H₆⁵⁺ as a regular hexagon: a lower bound from the local energy of a combination of Slater functions

An electron moves around these fixed nuclei, with positions (x, y, z) in bohr:
  1: charge 1 at (1, 0, 0)
  2: charge 1 at (0.5, 0.87, 0)
  3: charge 1 at (−0.5, 0.87, 0)
  4: charge 1 at (−1, 0, 0)
  5: charge 1 at (−0.5, −0.87, 0)
  6: charge 1 at (0.5, −0.87, 0)
E is the ground-state energy. In atomic units, without the constant repulsion between the nuclei, H = −∇²/2 + V, where V is the sum over the nuclei of −(charge)/(distance from the nucleus). Write Δ for ∇².
A variational calculation with many Gaussians gives E ≈ −4.5498 (computed). The task is to prove a lower bound without a basis set.

Terms that are alike share a coefficient, and are written as sums:
  Σ is over all the nuclei
  Σ_K is over the pairs (1, 2), (1, 6), (2, 3), (3, 4), (4, 5) and (5, 6), 1.0 apart
  Σ_L is over the pairs (1, 4), (2, 5) and (3, 6), 2.0 apart
Inside a sum, a is the electron's distance from the first nucleus and b from the second. So |∇a| = 1 and Δa = 2/a, and c = ∇a·∇b is the cosine of the angle between the directions to the two nuclei. Also r² = x² + y² + z².

For a positive function P, which may have cusps but no kink across a surface, the local energy of φ = P is
  W = Hφ/φ = V − ΔP/(2P).
For any state ψ, integration by parts gives ⟨ψ|H − W|ψ⟩ = ∫|∇ψ − ψ∇φ/φ|²/2 ≥ 0, so E ≥ inf W (Barta's inequality). If P is a linear combination of fixed functions, W ≥ a given bound is one linear constraint on the coefficients for each point, so the best bound comes from linear programs, and needs no integrals. Only a few constraints are active. Adding a multiple of f to P changes W at the rate ((V − W)f − Δf/2)/P. The sum of these rates, weighted by the active constraints' Lagrange multipliers, is the rate at which the best bound starts to change, so it gives the coefficient's sign. The exception is an f that outgrows P far away, as a negative coefficient would then make P negative. Limits are for ε → 0⁺. Where W diverges, the constraint is that its leading coefficient is not negative, and the rates are those of that coefficient. The rates use the printed coefficients. Multipliers and optimized values are only computed. The multipliers add up to 1, apart from those where W diverges, and negligible ones are left out. “Proved” means that P > 0 and W ≥ the bound were verified for all configurations by interval arithmetic on boxes, with 1/r as a coordinate far away, and with each pole bounded through its coefficient. Proved bounds are rounded down, and the gaps and their percentages come from the bounds and E as printed.

Far away, W tends to −k²/2 if P falls off as exp(−kr), so the bound can only approach E if k ≤ √(−2E) ≈ 3.02. Start with equal orbitals on all the nuclei, P = Σ(exp(−2.8a)). At a nucleus, W has a pole with coefficient 2.8/P minus the charge. For one nucleus of each kind:
  nucleus 1: P ≈ 1.140, coefficient 1.456
No pole is negative, and E ≥ −7.2 is proved, which leaves a gap of 2.7 to the computed E. W is lowest at (0, 0, 0), 1.0 from nuclei 1, 2, 3, 4, 5 and 6, which is constraint (1).

Each new term comes from a scan of simple ones, with exponents and constants sized from the variational calculation. Every candidate in turn is added, with all the coefficients roughly optimized, and is set aside if that fails or makes them very large. One of the rest is picked by how close its bound comes to the computed E, with a penalty for a long formula. The other candidates shown are sampled afterwards, favouring those that gain, but leaving out any that beat it or nearly tie. Pairs of the candidates shown are tried too, though some may be skipped. A pair is kept only if it looks clearly better than those tried that include the term picked and have no tiny coefficient. The search also tries dropping a term that it added earlier. These tries are reported only when they are adopted.

Round 1. About 50 candidates are tried for a term βf, including these:
  f = Σ_L(exp(−2.8a − 1.4b) + exp(−1.4a − 2.8b)), Δf = Σ_L((−5.6/a − 2.8/b + 1.96(5 + 4c)) exp(−2.8a − 1.4b) + (−2.8/a − 5.6/b + 1.96(5 + 4c)) exp(−1.4a − 2.8b)).
  f = Σ_K(b exp(−2.8a) + a exp(−2.8b)), Δf = Σ_K((2/b − 5.6b/a + 7.84b − 5.6c) exp(−2.8a) + (2/a − 5.6a/b + 7.84a − 5.6c) exp(−2.8b)). It outgrows P far away, so β ≥ 0.
  f = exp(−2.8√(2 + r²)), Δf = (7.84r²/(2 + r²) + 2.8r²/((2 + r²)√(2 + r²)) − 8.4/√(2 + r²)) exp(−2.8√(2 + r²)).
  f = Σ_L((a + b) exp(−1.4a − 1.4b)), Δf = Σ_L((2/a − 2.8(a + b)/a + 2/b − 2.8(a + b)/b − 5.6(1 + c) + 3.92(1 + c)(a + b)) exp(−1.4a − 1.4b)). It outgrows P far away, so β ≥ 0.
  f = Σ_K(exp(−1.4a − 1.4b)/(a + b)), Δf = Σ_K((−2.8/(a(a + b)) − 2.8/(b(a + b)) + 3.92(1 + c)/(a + b) − 2/(a(a + b)²) − 2/(b(a + b)²) + 5.6(1 + c)/(a + b)² + 4(1 + c)/(a + b)³) exp(−1.4a − 1.4b)).
  f = Σ_K((a² − b²) exp(−4a) + (b² − a²) exp(−4b)), Δf = Σ_K((−24a + 8b²/a + 16a² − 16b² + 16bc) exp(−4a) + (8a²/b − 24b − 16a² + 16ac + 16b²) exp(−4b)).
  f = Σ_L((a − b) exp(−2.8a) + (b − a) exp(−2.8b)), Δf = Σ_L((2/a − 2/b − 11.2 + 5.6b/a + 7.84a − 7.84b + 5.6c) exp(−2.8a) + (−2/a + 2/b − 11.2 + 5.6a/b − 7.84a + 7.84b + 5.6c) exp(−2.8b)).
With all the coefficients optimized again:
  f | rate at (1) | best β | bound
  Σ_L(exp(−2.8a − 1.4b) + exp(−1.4a − 2.8b)) | 1.1 | 2.4 | −6.17
  Σ_K(b exp(−2.8a) + a exp(−2.8b)) | 0.80 | 1.1 | −6.85
  exp(−2.8√(2 + r²)) | 0.22 | 69 | −5.36
  Σ_L((a + b) exp(−1.4a − 1.4b)) | 2.9 | 7.8 | −5.07
  Σ_K(exp(−1.4a − 1.4b)/(a + b)) | −0.43 | −0.38 | −6.91
  Σ_K((a² − b²) exp(−4a) + (b² − a²) exp(−4b)) | 2.4 | 0.28 | −6.45
  Σ_L((a − b) exp(−2.8a) + (b − a) exp(−2.8b)) | 5.6 | 0.34 | −5.28
Keep Σ_L((a + b) exp(−1.4a − 1.4b)), so that P = Σ(exp(−2.8a)) + β Σ_L((a + b) exp(−1.4a − 1.4b)).
With β = 8, E ≥ −5.08 is proved, which leaves a gap of 0.53.
At the optimum, the active constraint is:
  (1) (0.1, 0.8, 0), 0.41 from nucleus 2: multiplier 1

Round 2. About 50 candidates are tried for a term γf, including these:
  f = Σ_L(ab exp(−2a − 2b)), Δf = Σ_L((2a/b + 2b/a − 8a − 8b + 2c + 8ab − 4ac − 4bc + 8abc) exp(−2a − 2b)).
  f = Σ_L((a² − b²) exp(−4a) + (b² − a²) exp(−4b)), Δf = Σ_L((−24a + 8b²/a + 16a² − 16b² + 16bc) exp(−4a) + (8a²/b − 24b − 16a² + 16ac + 16b²) exp(−4b)).
  f = Σ_K(b² exp(−2.8a) + a² exp(−2.8b)), Δf = Σ_K((6 − 5.6b²/a + 7.84b² − 11.2bc) exp(−2.8a) + (6 − 5.6a²/b + 7.84a² − 11.2ac) exp(−2.8b)). It outgrows P far away, so γ ≥ 0.
  f = Σ_K(exp(−1.4a − 1.4b)), Δf = Σ_K((−2.8/a − 2.8/b + 3.92(1 + c)) exp(−1.4a − 1.4b)).
  f = Σ_K((a² − b²) exp(−4a) + (b² − a²) exp(−4b)).
With all the coefficients optimized again:
  f | rate at (1) | best γ | bound
  Σ_L(ab exp(−2a − 2b)) | −0.0017 | −72 | −5.03
  Σ_L((a² − b²) exp(−4a) + (b² − a²) exp(−4b)) | 1.4 | 0.099 | −4.88
  Σ_K(b² exp(−2.8a) + a² exp(−2.8b)) | −0.88 | no gain (meaning under about 1% of what is left to gain)
  Σ_K(exp(−1.4a − 1.4b)) | 0.25 | 6.5 | −4.80
  Σ_K((a² − b²) exp(−4a) + (b² − a²) exp(−4b)) | 0.69 | 0.20 | −4.88
Keep Σ_K(exp(−1.4a − 1.4b)), so that P = Σ(exp(−2.8a)) + β Σ_L((a + b) exp(−1.4a − 1.4b)) + γ Σ_K(exp(−1.4a − 1.4b)).
With γ = 6 and β = 19, E ≥ −4.81 is proved, which leaves a gap of 0.26.
At the optimum, the active constraints are:
  (1) (0.5, 0, 0), 0.50 from nucleus 1: multiplier 0.97
  (2) (1.08, 0, 0), 0.080 from nucleus 1: multiplier 0.03

Round 3. So far k = 2.8. Try other values in P = Σ(exp(−ka)) + β Σ_L((a + b) exp(−0.5ka − 0.5kb)) + γ Σ_K(exp(−0.5ka − 0.5kb)), optimizing the coefficients for each:
  k = 2.1: set aside (meaning that the optimization failed, or made a coefficient far larger)
  k = 2.4: −5.138
  k = 2.6: set aside
  k = 2.8: −4.801
  k = 3: set aside
So k stays at 2.8.

Round 4. About 45 candidates are tried for a term δf, including these:
  f = Σ_K(ab exp(−2a − 2b)), Δf = Σ_K((2a/b + 2b/a − 8a − 8b + 2c + 8ab − 4ac − 4bc + 8abc) exp(−2a − 2b)).
  f = Σ_K(exp(−1.4a − 1.4b)/(a + b)).
  f = Σ(a exp(−4a)), Δf = Σ((2/a − 16 + 16a) exp(−4a)).
  f = Σ_L((a − b) exp(−2.8a) + (b − a) exp(−2.8b)).
  f = Σ_L((a − b)² exp(−1.4a − 1.4b)), Δf = Σ_L((4(a − b)/a − 2.8(a − b)²/a − 4(a − b)/b − 2.8(a − b)²/b + 4(1 − c) + 3.92(1 + c)(a − b)²) exp(−1.4a − 1.4b)).
With all the coefficients optimized again:
  f | rates at (1), (2) | weighted sum | best δ | bound
  Σ_K(ab exp(−2a − 2b)) | 0.0043, −0.28 | −0.0042 | −3.4 | −4.792
  Σ_K(exp(−1.4a − 1.4b)/(a + b)) | −0.027, 0.46 | −0.012 | no gain
  Σ(a exp(−4a)) | −0.0014, −0.63 | −0.020 | no gain
  Σ_L((a − b) exp(−2.8a) + (b − a) exp(−2.8b)) | 0.24, −5.2 | 0.077 | 0.24 | −4.757
  Σ_L((a − b)² exp(−1.4a − 1.4b)) | −0.024, 0.34 | −0.013 | −6.3 | −4.742
Keep Σ_L((a − b)² exp(−1.4a − 1.4b)), so that P = Σ(exp(−2.8a)) + β Σ_L((a + b) exp(−1.4a − 1.4b)) + γ Σ_K(exp(−1.4a − 1.4b)) + δ Σ_L((a − b)² exp(−1.4a − 1.4b)).
With δ = −6, γ = 8.1 and β = 6.7, E ≥ −4.745 is proved, which leaves a gap of 0.20.
At the optimum, the active constraints are:
  (1) (0.5, 0, 0), 0.50 from nucleus 1: multiplier 0.54
  (2) (0.7, 0, 0.3), 0.42 from nucleus 1: multiplier 0.46
  (3) (1 + ε, 0, 0), on nucleus 1: the coefficient of 1/ε in W, multiplier 0.28

Round 5. About 45 candidates are tried for a term ηf, including these:
  f = Σ_K(exp(−2.8a − 1.4b) + exp(−1.4a − 2.8b)), Δf = Σ_K((−5.6/a − 2.8/b + 1.96(5 + 4c)) exp(−2.8a − 1.4b) + (−2.8/a − 5.6/b + 1.96(5 + 4c)) exp(−1.4a − 2.8b)).
  f = z² exp(−4√(2 + r²)), Δf = (2 + 16r²z²/(2 + r²) + 4r²z²/((2 + r²)√(2 + r²)) − 28z²/√(2 + r²)) exp(−4√(2 + r²)).
  f = Σ_L(b² exp(−2.8a) + a² exp(−2.8b)), Δf = Σ_L((6 − 5.6b²/a + 7.84b² − 11.2bc) exp(−2.8a) + (6 − 5.6a²/b + 7.84a² − 11.2ac) exp(−2.8b)). It outgrows P far away, so η ≥ 0.
  f = Σ_L(exp(−1.4a − 1.4b)/(a + b)), Δf = Σ_L((−2.8/(a(a + b)) − 2.8/(b(a + b)) + 3.92(1 + c)/(a + b) − 2/(a(a + b)²) − 2/(b(a + b)²) + 5.6(1 + c)/(a + b)² + 4(1 + c)/(a + b)³) exp(−1.4a − 1.4b)).
With all the coefficients optimized again:
  f | rates at (1), (2), (3) | weighted sum | best η | bound
  Σ_K(exp(−2.8a − 1.4b) + exp(−1.4a − 2.8b)) | −0.045, −0.0036, 0.16 | 0.019 | no gain
  z² exp(−4√(2 + r²)) | −0.00044, −0.00019, 0 | −0.00033 | −250 | −4.686
  Σ_L(b² exp(−2.8a) + a² exp(−2.8b)) | −0.98, −0.76, 1.2 | −0.54 | no gain
  Σ_L(exp(−1.4a − 1.4b)/(a + b)) | 0.022, 0.0058, 0.0020 | 0.015 | 9.5 | −4.673
Keep Σ_L(exp(−1.4a − 1.4b)/(a + b)), so that P = Σ(exp(−2.8a)) + β Σ_L((a + b) exp(−1.4a − 1.4b)) + γ Σ_K(exp(−1.4a − 1.4b)) + δ Σ_L((a − b)² exp(−1.4a − 1.4b)) + η Σ_L(exp(−1.4a − 1.4b)/(a + b)).
With η = 10, δ = 0.6, γ = 3 and β = 9.5, E ≥ −4.675 is proved, which leaves a gap of 0.13.
At the optimum, the active constraints are:
  (1) (0.3, 0.6, 0.3), 0.45 from nucleus 2: multiplier 0.36
  (2) (0.7, 1.3, 0), 0.47 from nucleus 2: multiplier 0.35
  (3) (0, 0.6, 0.2), 0.60 from nuclei 2 and 3: multiplier 0.29

Round 6. The term Σ_L((a − b)² exp(−1.4a − 1.4b)) now adds little, as the others alone can reach −4.676.
Drop it, so that P = Σ(exp(−2.8a)) + β Σ_L((a + b) exp(−1.4a − 1.4b)) + γ Σ_K(exp(−1.4a − 1.4b)) + η Σ_L(exp(−1.4a − 1.4b)/(a + b)).
With η = 9, γ = 4 and β = 10, E ≥ −4.679 is proved, which leaves a gap of 0.13.
At the optimum, the active constraints are:
  (1) (0.3, 0.6, 0.3), 0.45 from nucleus 2: multiplier 0.74
  (2) (0.7, 1.3, 0), 0.47 from nucleus 2: multiplier 0.26

Round 7. About 45 candidates are tried for a term δf, including these:
  f = Σ_L(exp(−2.8b)/(3 + a) + exp(−2.8a)/(3 + b)), Δf = Σ_L((−5.6/(a(3 + b)) + 7.84/(3 + b) − 2/(b(3 + b)²) + 5.6c/(3 + b)² + 2/(3 + b)³) exp(−2.8a) + (−5.6/(b(3 + a)) + 7.84/(3 + a) − 2/(a(3 + a)²) + 5.6c/(3 + a)² + 2/(3 + a)³) exp(−2.8b)).
  f = Σ_L(exp(−2.8b)/(1 + a) + exp(−2.8a)/(1 + b)), Δf = Σ_L((−5.6/(a(1 + b)) + 7.84/(1 + b) − 2/(b(1 + b)²) + 5.6c/(1 + b)² + 2/(1 + b)³) exp(−2.8a) + (−5.6/(b(1 + a)) + 7.84/(1 + a) − 2/(a(1 + a)²) + 5.6c/(1 + a)² + 2/(1 + a)³) exp(−2.8b)).
  f = Σ_L((a − b) exp(−2.8a) + (b − a) exp(−2.8b)).
  f = Σ_K(exp(−1.4a − 1.4b)/(a + b)).
One more from the sample is left out, because its weighted sum of rates is unreliable.
With all the coefficients optimized again:
  f | rates at (1), (2) | weighted sum | best δ | bound
  Σ_L(exp(−2.8b)/(3 + a) + exp(−2.8a)/(3 + b)) | −0.0074, 0.015 | −0.0016 | no gain
  Σ_L(exp(−2.8b)/(1 + a) + exp(−2.8a)/(1 + b)) | −0.0062, 0.0098 | −0.0020 | −1.4 | −4.675
  Σ_L((a − b) exp(−2.8a) + (b − a) exp(−2.8b)) | 0.26, −0.55 | 0.049 | 0.069 | −4.674
  Σ_K(exp(−1.4a − 1.4b)/(a + b)) | −0.033, −0.092 | −0.048 | −2.3 | −4.618
Keep Σ_K(exp(−1.4a − 1.4b)/(a + b)), so that P = Σ(exp(−2.8a)) + β Σ_L((a + b) exp(−1.4a − 1.4b)) + γ Σ_K(exp(−1.4a − 1.4b)) + η Σ_L(exp(−1.4a − 1.4b)/(a + b)) + δ Σ_K(exp(−1.4a − 1.4b)/(a + b)).
With δ = −2.3, η = 19, γ = 10.5 and β = 13.7, E ≥ −4.62 is proved, which leaves a gap of 0.070.

In all, P = Σ(exp(−2.8a)) + 13.7 Σ_L((a + b) exp(−1.4a − 1.4b)) + 10.5 Σ_K(exp(−1.4a − 1.4b)) + 19 Σ_L(exp(−1.4a − 1.4b)/(a + b)) − 2.3 Σ_K(exp(−1.4a − 1.4b)/(a + b))
gives E ≥ −4.62. The gap is 1.5% of the binding energy, −E.